Boundary terms in a cluster bound for the spinless t–V model on the square lattice with flux π at n = 1/2

Spinless fermions move on an infinite two-dimensional lattice with sites A and B in each cell. Each cell's bonds, with the far end's cell offset in brackets, are of two types:
  α: A–B, B–A(1,0), with t = 1
  β: A–A(0,1), with t = 1; B–B(0,1), with t = −1
Each site has four bonds.

  H = Σ_bonds [−t T_ij + V q_i q_j],

with T_ij = c†_i c_j + h.c. and q_i = n_i − ½. Here V = 2. There are n = 1/2 fermions per site, or 1 per cell, and e is the ground-state energy per site.

Take the cluster B00 A01 B01 A02 B02 B03 A11 A12, with sites numbered 1 to 8 in that order. Sites are named by position, so B10 is site B of cell (1,0). Which equalities between the means of equivalent operators raise its lower bound on e most, starting from equal weights?

Bounds are rounded outwards (lower ones down, upper ones up). Gaps and percentages come from the printed numbers.

Averaging a ground state over the lattice's symmetries keeps its energy and gives equivalent terms equal means. All sites are equivalent. Symmetries may change signs of c, so within a type a hopping on a bond of opposite t counts with a minus sign. So if a cluster operator h has the same total coefficient, for each type of term, as one cell of H, then 2e = ⟨h⟩, which is at least the lowest level λ of h over all sectors of particle number. Particle–hole symmetry makes a chemical potential unnecessary. A cluster's means refer to the lowest state of h, or to a mixture if there are several. The cluster has the bonds α 23 37 45 58, β 13 24 35 56 78. Equal weights give
  h = −0.5(T_23 + T_37 + T_45 + T_58) + 0.4(T_13 + T_35 + T_56) − 0.4(T_24 + T_78) + (q_2 q_3 + q_3 q_7 + q_4 q_5 + q_5 q_8) + 0.8(q_1 q_3 + q_2 q_4 + q_3 q_5 + q_5 q_6 + q_7 q_8),
and e ≥ −1.5885. The largest sector has 70 states. Some of the means that should agree are (uncertified)
  −T_13 0.551, T_24 0.748, −T_35 0.303;
  q_1 q_3 −0.158, q_2 q_4 −0.200, q_3 q_5 −0.101.

Upper bounds come from trial states. Uncorrelated sites, filled at random, have energy 0. A Hartree–Fock state in a doubled cell (densities that differ by up to 0.78 on equivalent sites) gives e ≤ −1.3213. Separate strips holding 9/10 of the bonds, in matrix-product states of bond dimension 50, give e ≤ −1.1998. A gap is the distance from a lower bound to −1.3213, relative to the energy 1.3213 gained over the uncorrelated sites.

If operators F and G are equivalent in the lattice, a multiple of F − G may be added to h, and the best one forces ⟨F⟩ = ⟨G⟩. The sign changes can also make a mean vanish. Such operators are left out here, although forcing them to zero may gain more than any of these relations. Below, operators are averaged over the permutations generated by (2 7)(4 8) and (1 6)(2 4)(3 5)(7 8). For the five types of operator whose means disagree most, among simple ones on up to three orbitals, imposing just the most violated relation gives
  T_24 + T_35, with mean 0.445: e ≥ −1.4964;
  q_3 q_5 − q_2 q_4, with mean 0.099: e ≥ −1.4705;
  −q_3 T_25 − q_2 T_34, with mean 0.058: e ≥ −1.5569;
  q_3 T_46 − q_1 T_25, with mean 0.027: e ≥ −1.5845;
  q_2 T_17 − q_2 T_57, with mean 0.018: e ≥ −1.5872.
Each step below makes such trials and keeps the best, reoptimizing all coefficients. An arrow is a translation, and ~ another symmetry.
step | F | G | their sites | ⟨F⟩, ⟨G⟩ before | both after | lower bound | its rise as a share of the starting gap
1 | q_3 q_5 | q_2 q_4 | B01 B02 ~ A01 A02 | −0.101, −0.200 | −0.163 | −1.4705 | 44%
2 | T_24 | −T_35 | A01 A02 ~ B01 B02 | 0.643, 0.335 | 0.489 | −1.4271 | 16%
3 | −T_35 | −T_13 | B01 B02 → B00 B01 | 0.489, 0.299 | 0.392 | −1.4155 | 4.3%
4 | q_1 q_2 | q_2 q_5 | B00 A01 ~ A01 B02 | 0.162, 0.112 | 0.122 | −1.4056 | 3.7%
5 | q_1 q_3 | q_3 q_5 | B00 B01 → B01 B02 | −0.149, −0.156 | −0.153 | −1.4042 | 0.5%
6 | −q_3 T_25 | q_2 T_34 | B01 A01 B02 ~ A01 B01 A02 | −0.063, −0.068 | −0.065 | −1.4041 | 0.04%
7 | q_3 T_48 | q_1 T_27 | B01 A02 A12 → B00 A01 A11 | −0.002, −0.006 | −0.002 | −1.4040 | 0.04%

Steps 4, 6 and 7 bring in operators that h did not contain. Rounded to three decimals, the final certificate adds to h
  2.492(q_3 q_5 − q_2 q_4) + 0.622(T_24 + T_35) + 0.186(−T_35 + T_13) + 0.834(q_1 q_2 − q_2 q_5) + 0.484(q_1 q_3 − q_3 q_5) + 0.194(−q_3 T_25 − q_2 T_34) + 0.118(q_3 T_48 − q_1 T_27).
With 0, 1, 2, … fermions the lowest levels are about 2.00, −1.80, −2.71, −2.783, −2.808, −2.783, −2.71, −1.80, 2.00. The proved minimum gives e ≥ −2.8081/2 ≥ −1.4041. A separate certificate, not shown, has less rounded coefficients, and its own minimum over all particle numbers gives −1.4040.

Optimizing the weights of H's terms imposes 4 relations and gives −1.4141. Whole families add to that:
family | more relations | lower bound | share of that gap closed
+ q_k T_ij | 6 | −1.4040 | 11%
+ q_i q_j | 1 | −1.4042 | 11%
+ the families on up to two orbitals together | 1 | −1.4042 | 11%
+ the families on up to three orbitals together | 7 | −1.4040 | 11%
The single families' largest mismatches at the optimized weights are q_3 T_48 0.007 against q_1 T_27 −0.069; q_1 q_2 0.157 against q_2 q_5 0.115.
The last row took <0.1 s from a warm start, and the seven chosen relations reach 100% of its gain over their starting point.

The gap 0.0827 of the best bound splits among the terms of H by the difference of their uncertified means (each T as on the first bond of its type):
term | coefficient per site | mean in the bound | in the best trial state | part of the gap
T_ij on α bonds | −1 | 0.3960 | 0.3094 | 0.087
q_i q_j on α bonds | 2 | −0.1531 | −0.1756 | −0.045
T_ij on β bonds | −1 | 0.3954 | 0.3094 | 0.086
q_i q_j on β bonds | 2 | −0.1531 | −0.1756 | −0.045

Result: −1.4040 ≤ e ≤ −1.3213, a gap of 6.3%. The lower bound comes from the separate certificate for step 7.